Two electrons in a prolate quantum dot

Two electrons in a trap with frequencies 3, 3 and 1 have the relative Hamiltonian H = p² + ¼[9(x² + y²) + z²] + λ/r on ℝ³, in oscillator units, with λ = 4. E₁ ≤ E₂ ≤ … are its triplet levels that are even in z, with angular momentum 3 about that axis.

Bounds, including ρ, are rounded outwards (lower ones down, upper ones up). Gaps come from the printed numbers.

At λ = 0, the levels (i + ½) + 3(j + 1), with i even and j = 3, 5, …, begin with 12.5 at (0, 3), 14.5 at (2, 3), 16.5 at (4, 3), 18.5 at (0, 5), 18.5 at (6, 3) and 20.5 at (2, 5). The tangent 4/r ≥ 6/2.19 − 2r²/2.19³ takes 0.76165 off each squared trap frequency, leaving modes 0.48821 and 2.87025. So E₁ ≥ 14.464 from 2.73973 + 0.5 × 0.48821 + 4 × 2.87025 and E₂ ≥ 15.441 from 2.73973 + 2.5 × 0.48821 + 4 × 2.87025.

Trial functions are rᵏ Y(l, m = 3) exp(−0.425r²), with θ the angle from the z axis and |l| ≤ k ≤ D. H sends rᵏ to [l(l + 1) − k(k + 1)]rᵏ⁻² + λrᵏ⁻¹ + (1.7k + 2.55)rᵏ + (1.5275 − 2 cos²θ)rᵏ⁺², and between l = 3, 5 and 7, cos²θ has diagonal 1/9, 41/117, 93/221 and couplings √(16/891) and √(72/1859).

Levels rise with λ, and if Eₙ₊₁ ≥ ρ, a state with mean η < ρ and variance σ² proves Eₙ ≥ η − σ²/(ρ − η). So start from E₆ ≥ 20.5, and raise λ while the Ritz value of E₅ (D = 28) stays under that.
λ | Ritz values just below η | η − σ²/(ρ − η) | from here on
3.7 | 14.55, 16.01, 17.80, 19.67 | 20.4190 − (1.0×10⁻⁵)/(20.5 − 20.4190) | E₅ ≥ 20.418
4 | 14.71, 16.13, 17.90 | 19.7612 − 0.0022/(20.418 − 19.7612) | E₄ ≥ 19.757

At λ = 4, take ρ = 19.757. On the lowest three Ritz vectors, each negative eigenvalue μ of H − ρ against (H − ρ)² gives one of Lehmann's lower bounds ρ + 1/μ, from E₃ down. E₁'s gap is relative to its Coulomb shift 2.21.
D | functions | E₃ | E₂ | E₁ | σ² for E₁ | gap | time
6 | 6 | [15.42, 21.14] | [14.33, 17.90] | ≤ 14.879 | 0.81 | – | 8 ms
8 | 12 | [16.21, 20.15] | [14.68, 16.77] | ≤ 14.757 | 0.32 | – | 10 ms
12 | 30 | [16.62, 18.34] | [15.38, 16.20] | [14.685, 14.709] | 0.033 | 1.1% | 20 ms
16 | 56 | [17.56, 17.95] | [16.115, 16.137] | [14.70606, 14.70639] | 0.0014 | 0.015% | 30 ms
24 | 132 | [17.8987, 17.9004] | [16.132701, 16.132721] | [14.70631506, 14.70631520] | 6.6×10⁻⁷ | 6.3×10⁻⁶% | 80 ms
32 | 240 | [17.9002131, 17.9002143] | [16.132718081, 16.132718088] | [14.706315180, 14.706315181] | 1.3×10⁻¹⁰ | 4.5×10⁻⁸% | 0.20 s
For E₁ alone, ρ = 15.441 would have served too. E₁'s trial state has weights 0.7438, 0.2000, 0.0460, 0.0086, 0.0014, 0.0002 in l = 3, 5, 7, 9, 11, 13, and under 0.0001 in each other l.